The number of promoted electrons in chloramine from energy bounds alone

Chloramine, NH₂Cl, has the mirror plane yz, with z pointing from N to Cl and the NH₂ bisector tilted by ω from −z towards +y. It has N–H = 1.02 Å, N–Cl = 1.77 Å, ∠HNH = 105° and ω = 67°. Ĥ is the Coulomb Hamiltonian of 12 electrons (14 more are frozen) in 9 orbitals: 7a′² 2a″² 8a′² 9a′² 3a″² 10a′² of Hartree–Fock (RHF) in cc-pVDZ, and the 3 virtual combinations closest to the STO-3G space. Its rounded integrals define a finite-basis problem, not the continuum one. Energies are in mEh, with totals counted from E(RHF) = −515.072 Eh. The Fock levels are 7a′ −1011 (65% on Cl), 2a″ −690 (56% on N), 8a′ −598 (49% on N), 9a′ −527 (54% on Cl), 3a″ −452 (94% on Cl), 10a′ −409 (60% on Cl), 11a′ 257 (52% on N), 12a′ 559 (59% on H) and 4a″ 579 (59% on H). Percentages are uncertified weights of orbitals on sets of like atoms and, below, of vectors in excitations i → a of the RHF determinant (only the largest are listed).

ψ is the lowest of 1292 ¹A′ states (in Cs), and A is the number of promoted electrons, the total occupation of the orbitals that RHF leaves empty. Operators are projected on these states. Enclose ⟨A⟩ in ψ from the concavity of the lowest energy of Ĥ + λA, using a sharp floor under the second level and these trial states, found anew at each λ in fixed orbitals: configuration interaction truncated by excitation rank. Bounds are rounded outwards. Widths are taken from the printed bounds; other table entries, intermediate steps and diagnostics use unrounded values.

As exceptions, the worked example's bounds on ⟨A⟩, its δ, each λ* and ratios quoted in the text come from the printed numbers. The Ritz bound U is rounded up, and Temple's L down.

The RHF value is 0. A's spectrum lies between A₋ = 0 and A₊ = 6. With ψ as a trial state, the lowest ¹A′ level of Ĥ + λA obeys E₀(λ) ≤ E₀(0) + λ⟨A⟩. So ⟨A⟩ is enclosed by a Ritz bound U ≥ E₀(0) and Temple's L = E − σ²/(β − E) ≤ E₀(±λ), where E and σ are a trial state's mean energy and spread. β is the second level (at λ = 0, 91% 10a′ → 11a′) rounded down, and is proved by an untimed Cholesky factorization after lifting the lowest state. λ is in mEh.

CISDT (394 functions) has U = −57.3. At λ = 500, L = −34.89 − 39.755²/(735 + 34.89) ≈ −37.0, so ⟨A⟩ ≥ (−37.0 + 57.3)/500 ≈ 0.04. At λ = −100, L = −66.41 − 74.750²/(102 + 66.41) ≈ −99.6, so ⟨A⟩ ≤ (−57.3 + 99.6)/100 ≈ 0.43.
λ | E | σ | β | L | ⟨A⟩
−500 | −502.6 | 205 | −426 | −1049.1 | ≤ 1.99
−200 | −79.9 | 90.4 | −11 | −198.5 | ≤ 0.71
−100 | −66.4 | 74.8 | 102 | −99.6 | ≤ 0.43
−50 | −61.5 | 69.3 | 157 | −83.5 | ≤ 0.53
−20 | −58.9 | 66.4 | 189 | −76.8 | ≤ 0.98
0 | −57.4 | 64.6 | 211 | −73.0 | –
100 | −50.7 | 57.2 | 318 | −59.6 | ≥ −0.03
200 | −45.5 | 51.5 | 423 | −51.2 | ≥ 0.03
500 | −34.9 | 39.8 | 735 | −37.0 | ≥ 0.04
1000 | −25.3 | 29.0 | 1246 | −26.0 | ≥ 0.03

Summed over excited states, the uncertified curvature −E₀″(0) is χ = 2×0.0666²/571 (58% 10a′ → 12a′) + 2×0.114²/781 (43% 9a′ 10a′ → 11a′²) + 2×0.0678²/851 (37% 7a′ → 11a′) + 2×0.158²/1060 (34% 8a′² → 11a′²) + … ≈ 0.000263. If the uncertainty δ = U − L(0) = 15.7 and χ stayed constant, ±λ would give a width of 2δ/λ + χλ, which is least, 0.18, at λ* = √(31.4/0.000263) ≈ 350. At the two best λ, though, E − L is 2.1 and 33. Of the actual 0.39, rounding aside, about 82% comes from the errors of L, 14% from curvature and the rest from the error of U. Upper bounds E cannot replace L: doing so at λ = ±20 would claim [0.0745, 0.0791], and miss the true 0.0827.

For each trial space, trying round λ in a range set by λ*, the excitation gap and A's spread, and with the width in units of 0.0827, the distance from RHF's 0 to the uncertified true 0.0827:
trial | dimension | ms each | δ | λ* | best λ tried | lower | upper | width
RHF | 1 | <0.1 | 440 | 1800 | 1000, −100 | A₋ | A₊ | 73
CISD | 102 | 0.8 | 19 | 380 | 500, −100 | 0.03 | 0.50 | 5.7
CISDT | 394 | 15 | 16 | 350 | 500, −100 | 0.04 | 0.43 | 4.7
CISDTQ | 879 | 130 | 0.27 | 45 | ±50 | 0.073 | 0.099 | 0.31
CISDTQ5 | 1197 | 370 | 0.11 | 29 | ±20 | 0.075 | 0.093 | 0.22

From CISDT to CISDTQ5, δ shrinks 150-fold and the width 22-fold. Every other configuration has A ≥ 1, so the RHF determinant has a weight of at least 0.907 in ψ. The largest changes of occupation from RHF are 2a″ −0.021, 8a′ −0.026, 9a′ −0.019, 11a′ +0.044 and 4a″ +0.022 (uncertified).

Varying N–Cl, with new orbitals, CISDTQ5 gives:
N–Cl | RHF value | β − U | δ | λ | lower | upper
1.50 Å | 0 | 430 | 0.041 | ±20 | 0.0548 | 0.0618
1.77 Å | 0 | 270 | 0.11 | ±20 | 0.075 | 0.093
2.10 Å | 0 | 160 | 0.29 | ±20 | 0.134 | 0.181
2.40 Å | 0 | 98 | 0.65 | ±20 | 0.21 | 0.33
2.80 Å | 0 | 52 | 1.7 | ±20 | 0.34 | 0.63

So ⟨A⟩ rises at each step from 1.50 Å to 2.80 Å.